Beyond T2 with three-electron density matrices: As₂ at 3.6 Å, (10e, 8o)

The bond is stretched from 2.09 to 3.6 Å. H is the Coulomb Hamiltonian of 10 electrons in the 8 natural orbitals of a ¹Ag CASSCF/def2-SVP solution, with 28 inner orbitals (7 ag, 1 b₁g, 3 b₂g, 3 b₃g, 1 au, 7 b₁u, 3 b₂u, 3 b₃u) kept full. This finite model is defined by its integrals in double precision, and its lower bounds say nothing about the continuum.

Orbitals (D2h labels; main atomic weights):
1 (ag): mainly s (σ); As 4s 99%
2 (b₁u): mainly s (σ); As 4s 98%
3 (ag): σ; As 4p 100%
4 (b₂u), 5 (b₃u): π; As 4p 100%
6 (b₂g), 7 (b₃g): π*; As 4p 100%
8 (b₁u): σ*; As 4p 99%

The determinant Φ with occupations |22222000⟩ lies at −4467.5065 hartree. E is H's lowest singlet eigenvalue, in millihartree (mEh) from there, and −E will be called the correlation energy. How much of the gap that the two-electron conditions leave do the four three-electron conditions close, and which of them matter?

Energy bounds are rounded outwards (lower ones down, upper ones up). The gaps and percentages that follow come from the printed numbers, except the last sentence's shares, which are rounded to add up to 100%.

⟨H⟩ is linear in the one- and two-electron density matrices (the moments), so its minimum under conditions that every state obeys is a lower bound, here certified in interval arithmetic. The minimizing moments are called the optimum. With annihilators a, occupations n = a†a and their total N, ⟨B†B⟩ ≥ 0 for any linear combination B of monomials aa (D), a†a† (Q) or a†a (G). For aaa (T1) or a†aa (T2), the three-electron terms cancel in ⟨B†B + BB†⟩ ≥ 0. The moments are spin-invariant, and obey the sum rules ⟨X(N − 10)⟩ = ⟨XS_z⟩ = 0 for X = 1 or a†a.

Full CI (176 ¹Ag functions) gives a state Ψ with the leading weights |22222000⟩ 0.158, |22211110⟩ 0.141, |22220200⟩ 0.108, |22202020⟩ 0.108, |22200220⟩ 0.077, |22121101⟩ 0.068. With such a weight, Φ may lie well above the Hartree–Fock determinant, which would make relative gaps look smaller. Ψ proves E ≤ −331.8949 and is numerically exact, so a lower bound's gap to that is its own slack. With two-electron moments alone:
conditions | E ≥ | gap | gap over −E | seconds
DQG | −336.66 | 4.7651 | 1.4% | 0.2
DQG+T1 | −333.653 | 1.7581 | 0.53% | 0.4
DQG+T1+T2 | −332.110 | 0.2151 | 0.065% | 1.5

T1 and T2 each ask only that a sum of two squares be positive. With three-electron moments as further unknowns, each square can be held positive alone: ⟨B†B⟩ ≥ 0 for B of type aaa (D3) and a†a†a† (Q3), which add up to T1, and a†aa (E3) and a†a†a (F3), which add up to T2. The sum rules, now also with X = a†a†aa, tie the 120 electron triples to the 45 pairs. The unknowns grow from 202 to 2,326, and the new conditions are matrices of these sizes, by spatial symmetry.
operators | ag | b₁g | b₂g | b₃g | au | b₁u | b₂u | b₃u
D3, Q3, spin 1/2 | 26 | 16 | 21 | 21 | 16 | 26 | 21 | 21
D3, Q3, spin 3/2 | 6 | 8 | 7 | 7 | 8 | 6 | 7 | 7
E3, F3, spin 1/2 | 80 | 48 | 64 | 64 | 48 | 80 | 64 | 64
E3, F3, spin 3/2 | 32 | 24 | 28 | 28 | 24 | 32 | 28 | 28

Each line below adds some of them to DQG+T1+T2. An eigenvalue is the least value of a condition's mean square over B with coefficients of norm 1, and the last column has those below −10⁻⁵ of the conditions left out, at the optimum found. That optimum is uncertified. Its three-electron moments do not enter ⟨H⟩ and need not be unique, so one violated inequality can sometimes be mended at no cost, even where the whole condition cannot.
added | E ≥ | gap over −E | share of the DQG+T1+T2 gap closed | seconds | eigenvalues
D3 and Q3 | −332.106 | 0.064% | 1.9% | 14 | E3 −0.026, F3 −0.027
E3 | −332.0256 | 0.039% | 39% | 16 | Q3 −0.00065, F3 −0.00083
F3 | −331.9302 | 0.011% | 84% | 19 | Q3 −0.00004, E3 −0.00013
E3 and F3 | −331.9213 | 0.0080% | 88% | 19 | Q3 −0.00002
all four | −331.9195 | 0.0074% | 89% | 25 | –

With D3 and Q3, the optimum violates F3, for example on orbitals 4, 5 [π], 6, 7 [π*] and 8 [σ*]. Take B₁ = a†₆↓a†₈↑a₄↓, B₂ = a†₆↑a†₈↑a₄↑, B₃ = a†₅↓a†₈↑a₇↓ and B₄ = a†₅↑a†₈↑a₇↑.
rounded mean of | Ψ | optimum
B₁†B₁ = n₄↓(1−n₆↓)(1−n₈↑) = n₄↓ − n₄↓n₆↓ − n₄↓n₈↑ + n₄↓n₆↓n₈↑ | 0.253 | 0.262
B₂†B₂ = n₄↑(1−n₆↑)(1−n₈↑) | 0.248 | 0.245
B₃†B₃ = (1−n₅↓)n₇↓(1−n₈↑) | 0.159 | 0.163
B₄†B₄ = (1−n₅↑)n₇↑(1−n₈↑) | 0.163 | 0.159
B₁†B₂ = −(1−n₈↑)a†₄↓a†₆↑a₆↓a₄↑ | 0.046 | 0.036
B₁†B₃ = (1−n₈↑)a†₄↓a†₅↓a₇↓a₆↓ | −0.081 | −0.084
B₁†B₄ = (1−n₈↑)a†₄↓a†₅↑a₇↑a₆↓ | −0.166 | −0.174
B₂†B₃ = (1−n₈↑)a†₄↑a†₅↓a₇↓a₆↑ | −0.166 | −0.174
B₂†B₄ = (1−n₈↑)a†₄↑a†₅↑a₇↑a₆↑ | −0.081 | −0.086
B₃†B₄ = −(1−n₈↑)a†₅↑a†₇↓a₇↑a₅↓ | 0.046 | 0.036
For B = B₁ + B₂ + B₃ + B₄, the last column gives ⟨B†B⟩ = 0.262 + 0.245 + 0.163 + 0.159 + 2×0.036 − 2×0.084 − 2×0.174 − 2×0.174 − 2×0.086 + 2×0.036 = −0.063, against 0.019 in Ψ. T2 lets this pass, because the optimum's ⟨BB†⟩ is about 0.087, which makes up for it. Imposing this 4×4 block alone gains next to nothing.

With E3, the optimum violates F3, for example on orbitals 1, 2 [mainly s (σ)], 3 [σ] and 8 [σ*]. Take B₁ = a†₈↑a†₈↓a₁↓, B₂ = a†₃↑a†₃↓a₁↓ and B₃ = a†₁↑a†₂↑a₈↑, with B₁†B₃ = 0.
rounded mean of | Ψ | optimum
B₁†B₁ = n₁↓(1−n₈↑)(1−n₈↓) = n₁↓ − n₁↓n₈↑ − n₁↓n₈↓ + n₁↓n₈↑n₈↓ | 0.59329 | 0.59412
B₂†B₂ = n₁↓(1−n₃↑)(1−n₃↓) | 0.16748 | 0.16689
B₃†B₃ = (1−n₁↑)(1−n₂↑)n₈↑ | 0.00002 | 0.00004
B₁†B₂ = n₁↓a†₃↑a†₃↓a₈↓a₈↑ | −0.31482 | −0.31447
B₂†B₃ = a†₁↓a₃↓a₃↑a†₁↑a†₂↑a₈↑ = −a†₁↑a†₁↓a†₂↑a₈↑a₃↓a₃↑ | 0.00000 | −0.00060
For B = B₁ + 2B₂ + 3B₃, the last column gives ⟨B†B⟩ = 0.59412 + 4×0.16689 + 9×0.00004 − 4×0.31447 − 12×0.00060 = −0.00304, against 0.00411 in Ψ. T2 lets this pass, because the optimum's ⟨BB†⟩ is about 6.4, which makes up for it. Imposing this 3×3 block alone gains next to nothing.

The optima can be compared with Ψ. In this selection, n with no arrow counts both spins, and S is an orbital's spin.
rounded mean of | Ψ | all four | DQG+T1+T2 | DQG
n₁ | 2.000 | 2.000 | 1.999 | 1.997
n₂ | 1.998 | 1.998 | 1.998 | 1.996
n₃ | 1.427 | 1.427 | 1.429 | 1.496
n₄, n₅ | 1.112 | 1.113 | 1.121 | 1.142
n₆, n₇ | 0.889 | 0.887 | 0.879 | 0.860
n₈ | 0.575 | 0.575 | 0.573 | 0.506
a†₇↑a†₇↓a₄↓a₄↑ | −0.345 | −0.345 | −0.346 | −0.317
a†₈↑a†₈↓a₃↓a₃↑ | −0.315 | −0.315 | −0.315 | −0.389
a†₈↑a†₈↓a₂↓a₂↑ | −0.018 | −0.018 | −0.018 | −0.024
S₄·S₅ | −0.093 | −0.094 | −0.093 | −0.123
S₄·S₆ | −0.089 | −0.087 | −0.085 | −0.191

So −331.9195 ≤ E ≤ −331.8949. The three-electron conditions divide the gap by about 0.2151/0.0246 = 8.7, for 17 times the run time. What is left is the sum of the certificate's squares in Ψ. In the one found, before rounding, F3 holds 72%, E3 holds 25% and Q3 holds 3%.